Temple's inequality for hard-core bosons on a graph of seven sites and twelve bonds

The bonds ⟨ij⟩ are 1–2, 1–3, 1–4, 2–5, 2–6, 3–4, 3–5, 3–7, 4–6, 4–7, 5–7, 6–7. N bosons, at most one to a site, have H = Σ [V nᵢnⱼ − t(bᵢ†bⱼ + bⱼ†bᵢ)]. Enclose the lowest eigenvalue E₀ for
  (a) N = 4; t = 1 on 1–2, 2–5, 2–6 and 3 elsewhere; V = 3 on 1–2, 2–5, 2–6, 3–4, 3–7, 4–7 and 8 elsewhere
  (b) N = 4; t = 3; V = 4

Bounds on energies and overlaps are rounded outwards (lower ones down, upper ones up). Percentages come from the rounded numbers as printed.

(a) No off-diagonal element is positive, so by Perron–Frobenius some ground state is nonnegative and has every symmetry. Up to the site permutations (1 5 6)(3 7 4) and (1 5)(4 7), the amplitudes (with their weights) are ψ₁ on 1111000 (3), ψ₂ on 1110100 (3), ψ₃ on 1110010 (6), ψ₄ on 1110001 (6), ψ₅ on 1100110 (1), ψ₆ on 1011100 (6), ψ₇ on 1011001 (3), ψ₈ on 1010110 (3), ψ₉ on 1010011 (3), ψ₁₀ on 0111001 (1). The weight w counts the configurations that share an amplitude. H is symmetric for the squared norm Σ wψ², and ⟨H⟩ = Σ wψ(Hψ)/Σ wψ². On the amplitudes, H acts as
  (Hψ)₁ = 22ψ₁ − 6ψ₃ − 6ψ₄ − 2ψ₆
  (Hψ)₂ = 22ψ₂ − 6ψ₃ − 6ψ₄ − ψ₈
  (Hψ)₃ = −3ψ₁ − 3ψ₂ + 11ψ₃ − 6ψ₄ − 3ψ₅ − ψ₈
  (Hψ)₄ = −3ψ₁ − 3ψ₂ − 6ψ₃ + 11ψ₄ − ψ₆ − ψ₉ − 3ψ₁₀
  (Hψ)₅ = −18ψ₃ + 9ψ₅
  (Hψ)₆ = −ψ₁ − ψ₄ + 24ψ₆ − 3ψ₇ − 3ψ₈ − 3ψ₉
  (Hψ)₇ = −6ψ₆ + 25ψ₇ − 6ψ₉ − ψ₁₀
  (Hψ)₈ = −ψ₂ − 2ψ₃ − 6ψ₆ + 10ψ₈ − 6ψ₉
  (Hψ)₉ = −2ψ₄ − 6ψ₆ − 6ψ₇ − 6ψ₈ + 19ψ₉
  (Hψ)₁₀ = −18ψ₄ − 3ψ₇ + 9ψ₁₀

Delete row and column 4. What is left maps (1, 1, 2, 4, 1, 1, 3, 2, 1) to (8, 7, 1, 0, 5, 6, 7, 8, 6), so none of its levels is below the smallest entry-by-entry ratio of the second vector to the first (Barta). By interlacing, the second level of these equations is at least β = 0. Then ⟨(H − E₀)(H − β)⟩ ≥ 0 gives E₀ ≥ ⟨H⟩ − σ²/(β − ⟨H⟩), for a state of variance σ² with ⟨H⟩ < β (Temple), while E₀ ≤ ⟨H⟩.

ψ = (1, 1, 2, 2, 3, 0, 0, 1, 1, 3) has Hψ = (−2, −3, −6, −6, −9, −9, −9, −1, 9, −9), and
  ⟨ψ|ψ⟩ = 3 + 3 + 24 + 24 + 9 + 3 + 3 + 9 = 78
  ⟨ψ|Hψ⟩ = −6 − 9 − 72 − 72 − 27 − 3 + 27 − 27 = −189
  ⟨Hψ|Hψ⟩ = 12 + 27 + 216 + 216 + 81 + 486 + 243 + 3 + 243 + 81 = 1608
So ⟨H⟩ = −189/78 = −63/26 ≤ −2.4230 and σ² = 1608/78 − (189/78)² ≈ 14.7441. In terms of the three sums, Temple's bound is (β⟨ψ|Hψ⟩ − ⟨Hψ|Hψ⟩)/(β⟨ψ|ψ⟩ − ⟨ψ|Hψ⟩), so E₀ ≥ [−1608]/[189] = −536/63 ≥ −8.5080.

ψ = (4, 4, 8, 8, 12, 1, 1, 3, 2, 12) has Hψ = (−10, −11, −23, −23, −36, −6, −5, −8, −8, −39), and
  ⟨ψ|ψ⟩ = 48 + 48 + 384 + 384 + 144 + 6 + 3 + 27 + 12 + 144 = 1200
  ⟨ψ|Hψ⟩ = −120 − 132 − 1104 − 1104 − 432 − 36 − 15 − 72 − 48 − 468 = −3531
  ⟨Hψ|Hψ⟩ = 300 + 363 + 3174 + 3174 + 1296 + 216 + 75 + 192 + 192 + 1521 = 10503
So ⟨H⟩ = −3531/1200 = −2.9425 and σ² = 10503/1200 − (3531/1200)² ≈ 0.0942. Then E₀ ≥ [−10503]/[3531] = −3501/1177 ≥ −2.9746. This state's squared overlap with the ground state is at least (β − ⟨H⟩)/(β − E₀) (Eckart), and so by the lower bound at least 0.989.

Hence −2.9746 ≤ E₀ ≤ −2.9425, a gap of 0.27% of the trial energy's depth below the best unsymmetrized configuration (at 9). Numerically (uncertified) E₀ ≈ −2.9484, so the lower bound has 82% of the slack.

(b) Now
  (Hψ)₁ = 16ψ₁ − 6ψ₃ − 6ψ₄ − 6ψ₆
  (Hψ)₂ = 16ψ₂ − 6ψ₃ − 6ψ₄ − 3ψ₈
  (Hψ)₃ = −3ψ₁ − 3ψ₂ + 9ψ₃ − 6ψ₄ − 3ψ₅ − 3ψ₈
  (Hψ)₄ = −3ψ₁ − 3ψ₂ − 6ψ₃ + 9ψ₄ − 3ψ₆ − 3ψ₉ − 3ψ₁₀
  (Hψ)₅ = −18ψ₃ + 12ψ₅
  (Hψ)₆ = −3ψ₁ − 3ψ₄ + 13ψ₆ − 3ψ₇ − 3ψ₈ − 3ψ₉
  (Hψ)₇ = −6ψ₆ + 20ψ₇ − 6ψ₉ − 3ψ₁₀
  (Hψ)₈ = −3ψ₂ − 6ψ₃ − 6ψ₆ + 2ψ₈ − 6ψ₉
  (Hψ)₉ = −6ψ₄ − 6ψ₆ − 6ψ₇ − 6ψ₈ + 12ψ₉
  (Hψ)₁₀ = −18ψ₄ − 9ψ₇ + 12ψ₁₀

Delete row and column 8. What is left maps (3, 2, 3, 4, 3, 2, 2, 3, 5) to (−6, −10, −21, −27, −18, −10, −5, −12, −30), so β = −7.

ψ = (1, 1, 2, 2, 1, 1, 1, 3, 2, 2) has Hψ = (−14, −17, −12, −15, −24, −14, −4, −27, −18, −21), and
  ⟨ψ|ψ⟩ = 3 + 3 + 24 + 24 + 1 + 6 + 3 + 27 + 12 + 4 = 107
  ⟨ψ|Hψ⟩ = −42 − 51 − 144 − 180 − 24 − 84 − 12 − 243 − 108 − 42 = −930
  ⟨Hψ|Hψ⟩ = 588 + 867 + 864 + 1350 + 576 + 1176 + 48 + 2187 + 972 + 441 = 9069
So ⟨H⟩ = −930/107 ≤ −8.6915 and σ² = 9069/107 − (930/107)² ≈ 9.2133. Then E₀ ≥ [−7·(−930) − 9069]/[−7·107 + 930] = −2559/181 ≥ −14.1382.

ψ = (6, 6, 9, 9, 7, 6, 4, 15, 10, 10) has Hψ = (−48, −57, −75, −87, −78, −54, −46, −138, −84, −78), and
  ⟨ψ|ψ⟩ = 108 + 108 + 486 + 486 + 49 + 216 + 48 + 675 + 300 + 100 = 2576
  ⟨ψ|Hψ⟩ = −864 − 1026 − 4050 − 4698 − 546 − 1944 − 552 − 6210 − 2520 − 780 = −23190
  ⟨Hψ|Hψ⟩ = 6912 + 9747 + 33750 + 45414 + 6084 + 17496 + 6348 + 57132 + 21168 + 6084 = 210135
So ⟨H⟩ = −23190/2576 ≤ −9.0023 and σ² = 210135/2576 − (23190/2576)² ≈ 0.5322. Then E₀ ≥ [−7·(−23190) − 210135]/[−7·2576 + 23190] ≥ −9.2682. This state's squared overlap with the ground state is at least 0.882.

Hence −9.2682 ≤ E₀ ≤ −9.0023, a gap of 1.6% of the trial energy's depth below the best unsymmetrized configuration (at 8). Numerically E₀ ≈ −9.0188, so the lower bound has 94% of the slack.